Smearing bounds for an electron gas in two bands

Point charges Z fill space on a rigid background of charge density −3/(4πr_s³), with Coulomb forces, in Hartree units. We bound the ground-state energy per particle, ε, at r_s = 0.2, 0.8, 10 and 80.

Species | Fixed share | Z | Principal masses | Statistics
A | 0.1 | 1 | 1, 1, 2 | Fermi, eight flavours
B | 0.9 | 1 | 5 | Fermi, twelve flavours

Bounds are rounded outwards (lower ones down, upper ones up), and each species' trial energy is rounded up. Gaps come from the printed numbers.

Following Lieb and Narnhofer, smear each charge over a radius R, with a share Q(y) of it within yR. By Newton's theorem that lowers the repulsion, and with the self-energies Z²α/R added the electrostatic energy is positive. Here α = (1 + ∫₀¹Q²/y² dy)/2. The background costs ZβR²/(2r_s³) more, with β = ∫₀¹y² dQ. The best R = r_s∛(Zα/β) bounds the potential energy by −cZ^(5/3)/r_s, where c = (3/2)∛(α²β).

(a) The density ∝ (1 + 3y)(1 − y⁶)/y has Q = (12/25)y² + (24/25)y³ − (3/25)y⁸ − (8/25)y⁹, so Q²/y² = (144/625)y² + (576/625)y³ + (576/625)y⁴ − (72/625)y⁸ − (336/625)y⁹ − (384/625)y¹⁰ + (9/625)y¹⁴ + (48/625)y¹⁵ + (64/625)y¹⁶. Then 2α = 1 + 48/625 + 144/625 + 576/3125 − 8/625 − 168/3125 − 384/6875 + 3/3125 + 3/625 + 64/10625 = 806957/584375, and β = 6/25 + 72/125 − 12/125 − 72/275 = 126/275. So ∛(α/β) = 1.146 and c ≤ 0.9034.

(b) The density ∝ y²(1 + 4y)(1 − y⁶) has Q = (33/73)y⁵ + (110/73)y⁶ − (15/73)y¹¹ − (55/73)y¹², so Q²/y² = (1089/5329)y⁸ + (7260/5329)y⁹ + (12100/5329)y¹⁰ − (990/5329)y¹⁴ − (6930/5329)y¹⁵ − (12100/5329)y¹⁶ + (225/5329)y²⁰ + (1650/5329)y²¹ + (3025/5329)y²². Then 2α = 1 + 121/5329 + 726/5329 + 1100/5329 − 66/5329 − 3465/42632 − 12100/90593 + 75/37303 + 75/5329 + 3025/122567 = 137558255/116683784, and β = 165/511 + 165/146 − 165/949 − 330/511 = 8415/13286. So ∛(α/β) = 0.9763 and c ≤ 0.9057.

(c) The density ∝ (1 + 3y)(1 − y) has Q = (10/7)y³ + (15/7)y⁴ − (18/7)y⁵, so Q²/y² = (100/49)y⁴ + (300/49)y⁵ − (135/49)y⁶ − (540/49)y⁷ + (324/49)y⁸. Then 2α = 1 + 20/49 + 50/49 − 135/343 − 135/98 + 36/49 = 955/686, and β = 6/7 + 10/7 − 90/49 = 22/49. So ∛(α/β) = 1.157 and c ≤ 0.9022.

The uniform ball has α = β = 3/5 and c = 9/10, the best of these. Ideal Fermi seas, with the masses' geometric mean, bound the kinetic energy by (0.1 × 0.074982 + 0.9 × 0.062388)/r_s² = 0.063647/r_s². From above, fermions take the best of a Fermi sea, a polarized one and a polarized determinant of Gaussians on a bcc lattice. The species are either mixed but independent, or apart in neutral domains, and the table has each one's energy per particle.

r_s | 0.2 | 0.8 | 10 | 80
ε ≥, (a) | −2.926 | −1.030 | −0.08971 | −0.01129
ε ≥, (b) | −2.938 | −1.033 | −0.08994 | −0.01132
ε ≥, (c) | −2.920 | −1.029 | −0.08959 | −0.01127
ε ≥, uniform balls | −2.909 | −1.026 | −0.08937 | −0.01125
A mixed | 1.212 (sea) | −0.048 (sea) | −0.02789 (crystal) | −0.00459 (crystal)
B mixed | 0.343 (sea) | −0.206 (sea) | −0.06629 (crystal) | −0.00992 (crystal)
ε ≤, mixed | 0.430 | −0.190 | −0.06245 | −0.00938
A apart | 7.273 (sea) | 0.187 (sea) | −0.04658 (crystal) | −0.00928 (crystal)
B apart | 0.413 (sea) | −0.210 (sea) | −0.06832 (crystal) | −0.01026 (crystal)
ε ≤, apart | 1.099 | −0.170 | −0.06614 | −0.01016
best gap/(0.9/r_s) | 74% | 74% | 26% | 9.7%